Finite-size gap criteria for a 6-state chain with a matrix-product ground state

On an infinite chain with the states |0⟩, |1⟩, |2⟩, |3⟩, |4⟩, |5⟩, Ω has amplitudes ⋯A(s₁)A(s₂)⋯, where
A(0) = [[0,0,0], [1,0,0], [0,1,0]]
A(1) = [[0,1,0], [0,0,1], [0,0,0]]
A(2) = [[0,2,0], [0,0,−1], [0,0,0]]
A(3) = [[0,0,0], [0,0,0], [3,0,0]]
A(4) = [[1,0,0], [0,−1,0], [0,0,2]]
A(5) = [[2,0,0], [0,2,0], [0,0,1]]
In H = Σhᵢ, each h projects 2 adjacent sites on the kernel of their density matrix in Ω. Bound the bulk gap Δ.

All bounds are rounded outwards (lower ones down, upper ones up). The percentage width comes from the printed bounds.

The entries of A(s₁)A(s₂) give the 2-site states that occur in Ω:
(1,1): |10⟩ + 2|20⟩ + |44⟩ + 2|45⟩ + 2|54⟩ + 4|55⟩
(1,2): −|14⟩ + 2|15⟩ − 2|24⟩ + 4|25⟩ + |41⟩ + 2|42⟩ + 2|51⟩ + 4|52⟩
(1,3): |11⟩ − |12⟩ + 2|21⟩ − 2|22⟩
(2,1): |04⟩ + 2|05⟩ + 3|13⟩ − 3|23⟩ − |40⟩ + 2|50⟩
(2,2): |01⟩ + 2|02⟩ + |10⟩ − |20⟩ + |44⟩ − 2|45⟩ − 2|54⟩ + 4|55⟩
(2,3): 2|14⟩ + |15⟩ − 2|24⟩ − |25⟩ − |41⟩ + |42⟩ + 2|51⟩ − 2|52⟩
(3,1): |00⟩ + 3|34⟩ + 6|35⟩ + 6|43⟩ + 3|53⟩
(3,2): −|04⟩ + 2|05⟩ + 3|31⟩ + 6|32⟩ + 2|40⟩ + |50⟩
(3,3): |01⟩ − |02⟩ + 4|44⟩ + 2|45⟩ + 2|54⟩ + |55⟩
They span 9 of 36 dimensions. Products of length 2 span all 3×3 matrices and 3 sites have exactly 9 zero-energy states. So on any longer stretch those differ only by their end indices, and Ω is the infinite chain's only one. The range of h is the orthogonal complement, spanned by these vectors:
|03⟩
|30⟩
|33⟩
|34⟩ − |53⟩; |35⟩ − |43⟩; |34⟩ − |35⟩ + |53⟩; 3|00⟩ − |34⟩
|45⟩ − |54⟩; |01⟩ − |02⟩ + |20⟩ − |45⟩; |01⟩ + |02⟩ − 2|10⟩ + |20⟩; |02⟩ + |10⟩ + 2|20⟩ + |44⟩ − |45⟩ − |55⟩; 5|01⟩ + 2|02⟩ + 2|10⟩ − |20⟩ − 2|44⟩ + |45⟩ + 2|54⟩ − |55⟩
|13⟩ + |23⟩; |04⟩ − |13⟩ + |50⟩; |05⟩ − |13⟩ − |40⟩; 2|31⟩ − |32⟩; 2|04⟩ + |31⟩ − |50⟩; |05⟩ − |32⟩ + 2|40⟩
|11⟩ + |12⟩; |21⟩ + |22⟩; |11⟩ − |12⟩ − |21⟩
|15⟩ − |42⟩; |24⟩ + |51⟩; |14⟩ + |15⟩ + |24⟩ + |41⟩; |14⟩ + |24⟩ + |25⟩ − |41⟩; |15⟩ + |24⟩ + |25⟩ − |52⟩; |14⟩ − |15⟩ + 2|25⟩ + |41⟩ − 2|42⟩ + |51⟩ − |52⟩

H² is H plus anticommutators, and only those of overlapping terms can be negative. Projectors obey {h₁,h₂} ≥ −c(h₁ + h₂), where c² is the largest eigenvalue x < 1 of h₁h₂. Its distinct blocks with such an x above 0:
On the 19 states connected to |000⟩ h₁ and h₂ have ranks 16 and 16; x = 0.09408
On the 42 states connected to |001⟩ h₁ and h₂ have ranks 31 and 31; x = 0.2447
On the 8 states connected to |003⟩ h₁ and h₂ have ranks 7 and 7; (8281x − 1296)(x − 1)⁶ = 0; x = 0.1565
On the 30 states connected to |004⟩ h₁ and h₂ have ranks 23 and 23; x = 0.3247
On the 36 states connected to |011⟩ h₁ and h₂ have ranks 25 and 25; x = 0.3656
On the 44 states connected to |014⟩ h₁ and h₂ have ranks 31 and 31; x = 0.7705
On the 8 states connected to |111⟩ h₁ and h₂ have ranks 6 and 6; (10x − 1)(x − 1)⁴ = 0; x = 1/10
On the 24 states connected to |114⟩ h₁ and h₂ have ranks 18 and 18; x = 0.2783
So c ≤ 0.878: H² ≥ (1 − 2c)H has coefficient −0.756 and fails.

Finite-size criteria. Let εₘ be the least nonzero level of m consecutive terms. Here ε₃ ≥ 0.1158, so for weights wⱼ the translates of (Σwⱼhⱼ)² sum to at least ε₃(Σwⱼ)²H/3, by Cauchy–Schwarz. That sum counts the products of terms n apart with weight qₙ = Σwⱼwⱼ₊ₙ. Compared with q₁H², it lacks only products of commuting terms, which are ≥ 0, and h² = h bounds its excess.
Knabe's flat weights: w = (1, 1, 1), q = (3, 2, 1), so 2H² + H ≥ (3²/3)·0.1158H, which is empty unless ε₃ > 1/3.
Gosset and Mozgunov's j(m + 1 − j): w = (3, 4, 3), q = (34, 24, 9), so 24H² + 10H ≥ (10²/3)·0.1158H, which is empty unless ε₃ > 3/10.

The transfer map E(X) = ΣA(s)XA(s)ᵀ is [[5,5,0], [1,5,2], [9,1,5]] on X₁₁,X₂₂,X₃₃, [[3,−1], [1,0]] on X₁₂,X₂₃ (likewise transposed) and 4 on X₁₃ (likewise transposed). From (x − 4)²(x − 10)(x² − 3x + 1)²(x² − 5x + 18) = 0 its top eigenvalue is λ = 10, with left eigenvector L = diag(23, 25, 10) and right R = diag(1, 1, 2). The next in modulus is 4.24e^(±0.30πi), so the correlation length is 1.17.

One site has density matrix [[35,0,0,0,0,0], [0,73,−4,0,0,0], [0,−4,142,0,0,0], [0,0,0,90,0,0], [0,0,0,0,128,36], [0,0,0,0,36,212]]/680. A single mode Σₓe^(ikx)(Oₓ − ⟨O⟩)Ω is orthogonal to Ω, so Δ is at most its energy f/S, where f and S are the Fourier sums over all x of ⟨O₀†HOₓ⟩ and of the connected Cₓ = ⟨O₀†Oₓ⟩. Cₓ and S come from unrounded values. The 9 best distinct bounds from the |s⟩⟨t|, with k the best multiple of π/2 or π/3 for each O:
O | ⟨O⟩ | C₀, C₁, C₂ | f | k | S | Δ ≤
|2⟩⟨5| | 0 | 53/170, 117/1700, 2/125 | 0.376 + 0.0240 cos k | 0 | 0.493 | 0.812
|3⟩⟨3| | 9/68 | 531/4624, −81/4624, −81/4624 | 0.1020 − (405/6188) cos k | π/3 | 0.1282 | 0.541
|4⟩⟨3| | 0 | 9/68, 9/340, 9/850 | 0.1416 − 0.02176 cos k | 0 | 15/68 | 0.544
|4⟩⟨4| | 16/85 | 0.153, 27/1445, 63/11560 | 0.1976 − 0.04454 cos k | 0 | 0.1963 | 0.780
|5⟩⟨0| | 0 | 7/136, 3/170, 11/3400 | 0.04818 + 0.01374 cos k | 0 | 921/9656 | 0.650
|5⟩⟨1| | 0 | 73/680, 12/425, 71/17000 | 0.1150 + 0.02715 cos k | 0 | 0.1748 | 0.814
|5⟩⟨2| | 0 | 71/340, 117/1700, 2/125 | 0.206 + 0.0315 cos k | 0 | 0.390 | 0.609
|5⟩⟨3| | 0 | 9/68, 9/340, 9/850 | 0.14857 − 0.010943 cos k | 0 | 15/68 | 0.624
|5⟩⟨5| | 53/170 | 0.215, 27/1445, 63/11560 | 0.288 − 0.0771 cos k | 0 | 0.258 | 0.818
Optimizing a plane wave of one tensor B that replaces the A's on 1, 2 sites (45, 270 parameters, 0.3 s) gives Δ ≤ 0.224, 0.199 at k = 7π/24.

The lower bounds from each length follow, but no length makes a finite-size criterion positive. A semidefinite program also finds a γ for which H² − γH splits into positive m-term pieces and positive distant products, so Δ ≥ γ.
m | largest matrix | εₘ ≥ | unknowns in the program | γ | seconds
2 | 44 | 0.1221 | 76 | fails (≈ −0.19) | 0.1
3 | 232 | 0.1158 | 3254 | 0.112 | 14

So 0.112 ≤ Δ ≤ 0.199, a width of 44% of the upper bound.